Intermediate Hamiltonians for the tanh-regularized Coulomb potential

In the continuum in three dimensions, H = −½∇² + V(r) in atomic units, with V(r) = −tanh(0.02r)/r. Bound the lowest level E with ℓ = 0 and with ℓ = 1, by splitting off a solvable Coulomb Hamiltonian H₀ and projecting the rest on N functions. Errors, in brackets, are relative to the binding energy.

Bounds are rounded outwards (lower ones down, upper ones up), and the Sturmians' κ and Z in the safe direction. Errors come from the printed numbers.

Write H = H₀ + W with W > 0. By Cauchy–Schwarz, W ≥ Σ|i⟩(B⁻¹)ᵢⱼ⟨j| for any N functions, where Bᵢⱼ = ⟨i|1/W|j⟩. Bazley takes H₀'s lowest eigenstates, so the levels are bounded below by those of an N×N matrix, but capped at the first level of H₀ that is left out. Ritz's upper bound uses ⟨i|W|j⟩ in place of B⁻¹. Integrals and eigenvalues are enclosed in interval arithmetic, and errors are measured from the middle of a validated node count's interval. The tables give that matrix's lowest eigenvalue, the cap, and the resulting bounds.

For ℓ = 0, −0.0168202152 < E < −0.0168202151, and the next level is between −0.0132999 and −0.0132998. The base potential −1.05/r leaves W = 1.05/r − tanh(0.02r)/r. H₀'s levels begin −0.55125, −441/3200 and −49/800, and its first two reduced radial functions are r e^(−21r/20) and (1 − 21r/40)r e^(−21r/40). In the first, ⟨1/W⟩ ≈ 1.412224, whose inverse 0.708103 replaces ⟨W⟩ ≈ 1.08251. For N = 2, with normalized functions, B ≈ [[1.412224, −0.5605193], [−0.5605193, 6.242362]] and B⁻¹ ≈ [[0.734272, 0.0659323], [0.0659323, 0.166116]].
N | matrix's lowest | cap | lower | Ritz | lower, next level
1 | 0.1569 | −441/3200 | −0.138 (720%) | 0.532 (3260%) | −0.138 (938%)
2 | 0.00402 | −49/800 | −0.0613 (264%) | 0.0147 (187%) | −0.0613 (361%)
3 | −0.01321 | −441/12800 | −0.0345 (105%) | −0.0111 (34%) | −0.0345 (159%)
4 | −0.016481 | −0.02205 | −0.0221 (31%) | −0.01597 (5.1%) | −0.0221 (66%)
6 | −0.0168381 | −9/800 | −0.016839 (0.11%) | −0.016808 (0.073%) | −0.013336 (0.27%)
The cap sets the lower bound on E at N = 1, 2, 3 and 4.

The deeper base −1.2/r, tuned for N = 6, has the levels −0.72, −0.18 and −0.08. In its lowest state, ⟨1/W⟩ ≈ 1.0716284, whose inverse 0.933159 replaces ⟨W⟩ ≈ 1.42001. For N = 2, with normalized functions, B ≈ [[1.071628, −0.4188000], [−0.4188000, 4.618761]] and B⁻¹ ≈ [[0.967442, 0.0877215], [0.0877215, 0.224462]].
N | matrix's lowest | cap | lower | Ritz | lower, next level
1 | 0.2132 | −0.18 | −0.180 (970%) | 0.701 (4270%) | −0.180 (1250%)
2 | 0.01181 | −0.08 | −0.0800 (376%) | 0.0252 (250%) | −0.0800 (502%)
3 | −0.01115 | −0.045 | −0.0450 (168%) | −0.0086 (49%) | −0.0450 (238%)
4 | −0.015903 | −0.0288 | −0.0288 (71%) | −0.0152 (9.6%) | −0.0288 (117%)
6 | −0.0168354 | −18/1225 | −0.016836 (0.094%) | −0.0168104 (0.058%) | −0.0147 (11%)
The cap sets the lower bound on E at N = 1, 2, 3 and 4.

Bound Coulomb states are not complete, but the Sturmians Sₙ, which are r e^(−κr) times Laguerre polynomials orthonormal in the weight 1/r, are. With a base −Z/r, they make H₀ + ½κ² diagonal, with entries κ(n + 1) − Z for n = 0, 1, …. Projecting W on Sₙ/r then proves E ≥ −½κ² if that diagonal plus B⁻¹ is positive, and no omitted entry is negative. Any Z ≥ 1 keeps W positive, and Z is taken about as large as the omitted entries allow. The Ritz column uses its own κ, at which −½κ² is its result, with a safety margin of 0.00002%. For N = 1, κ = 0.525 and Z = 1.05 give the entries −0.525 and 0, and B⁻¹ ≈ 1.01122 lifts the first to 0.49. For N = 2, κ = 0.35 and Z = 1.05 give the entries −0.7, −0.35 and 0. Then B ≈ [[1.008751, −0.04330000], [−0.04330000, 1.075196]], and the sum [[0.293042, 0.0399915], [0.0399915, 0.581674]] has determinant 0.17.
N | κ | Z | lower | Sturmian Ritz | time
1 | 0.525 | 1.05 | −0.138 (720%) | −0.0098 (42%) | 50 ms
2 | 0.35 | 1.05 | −0.0613 (264%) | −0.0144 (14%) | 0.1 s
3 | 0.263 | 1.05 | −0.0346 (106%) | −0.01616 (3.9%) | 0.3 s
4 | 0.21 | 1.05 | −0.0221 (31%) | −0.01669 (0.77%) | 0.4 s
6 | 0.183413293 | 1.28 | −0.0168202181 (0.000018%) | −0.01682003 (0.0011%) | 0.7 s
From below, six Sturmians beat the best result with six bound states.

For ℓ = 1, −0.0148887655 < E < −0.0148887654, and the next level is between −0.01177137 and −0.01177135. With the base −1.05/r, H₀'s levels begin −441/3200, −49/800 and −441/12800, and its first two reduced radial functions are r²e^(−21r/40) and (1 − 7r/40)r²e^(−7r/20). In the first, ⟨1/W⟩ ≈ 5.09761, whose inverse 0.196170 replaces ⟨W⟩ ≈ 0.255697. For N = 2, with normalized functions, B ≈ [[5.097613, −2.135645], [−2.135645, 15.33537]] and B⁻¹ ≈ [[0.208325, 0.0290119], [0.0290119, 0.0692490]].
N | matrix's lowest | cap | lower | Ritz | lower, next level
1 | 0.05836 | −49/800 | −0.0613 (312%) | 0.118 (893%) | −0.0613 (421%)
2 | −0.00339 | −441/12800 | −0.0345 (132%) | 0.0022 (115%) | −0.0345 (193%)
3 | −0.01319 | −0.02205 | −0.0221 (48%) | −0.0117 (21%) | −0.0221 (88%)
4 | −0.0148703 | −49/3200 | −0.01532 (2.9%) | −0.01461 (1.9%) | −0.0154 (31%)
6 | −0.01488888004 | −441/51200 | −0.01488889 (0.00084%) | −0.014888666 (0.00067%) | −0.0117791 (0.066%)
The cap sets the lower bound on E at N = 1, 2, 3 and 4.

The deeper base −1.3/r, tuned for N = 6, has the levels −0.21125, −169/1800 and −169/3200. In its lowest state, ⟨1/W⟩ ≈ 3.18675, whose inverse 0.313799 replaces ⟨W⟩ ≈ 0.402547. For N = 2, with normalized functions, B ≈ [[3.18675, −1.25370], [−1.25370, 8.91037]] and B⁻¹ ≈ [[0.332187, 0.0467391], [0.0467391, 0.118805]].
N | matrix's lowest | cap | lower | Ritz | lower, next level
1 | 0.1025 | −169/1800 | −0.0939 (531%) | 0.192 (1390%) | −0.0939 (698%)
2 | 0.00592 | −169/3200 | −0.0529 (255%) | 0.0136 (191%) | −0.0529 (349%)
3 | −0.01030 | −0.0338 | −0.0338 (127%) | −0.0083 (44%) | −0.0338 (187%)
4 | −0.014202 | −169/7200 | −0.0235 (58%) | −0.0136 (8.7%) | −0.0235 (99.6%)
6 | −0.0148888136 | −169/12800 | −0.014888814 (0.00033%) | −0.01488865 (0.00078%) | −0.0133 (13%)
The cap sets the lower bound on E at N = 1, 2, 3 and 4.

With Sturmians, the entries are κ(n + 2) − Z. For N = 1, κ = 0.35 and Z = 1.05 give the entries −0.35 and 0, and B⁻¹ ≈ 0.933077 lifts the first to 0.58. For N = 2, κ = 0.263 and Z = 1.05 give the entries −0.524, −0.261 and 0.002. Then B ≈ [[1.119128, −0.09988237], [−0.09988237, 1.237838]], and the sum [[0.376035, 0.0726247], [0.0726247, 0.552720]] has determinant 0.20.
N | κ | Z | lower | Sturmian Ritz | time
1 | 0.35 | 1.05 | −0.0613 (312%) | −0.0095 (36%) | 60 ms
2 | 0.263 | 1.05 | −0.0346 (132%) | −0.0129 (13%) | 0.1 s
3 | 0.21 | 1.05 | −0.0221 (48%) | −0.01439 (3.3%) | 0.2 s
4 | 0.175 | 1.05 | −0.01532 (2.9%) | −0.014817 (0.48%) | 0.4 s
6 | 0.1725616801 | 1.38 | −0.0148887668 (9.1×10⁻⁶%) | −0.014888751 (0.000097%) | 0.6 s
From below, six Sturmians beat the best result with six bound states.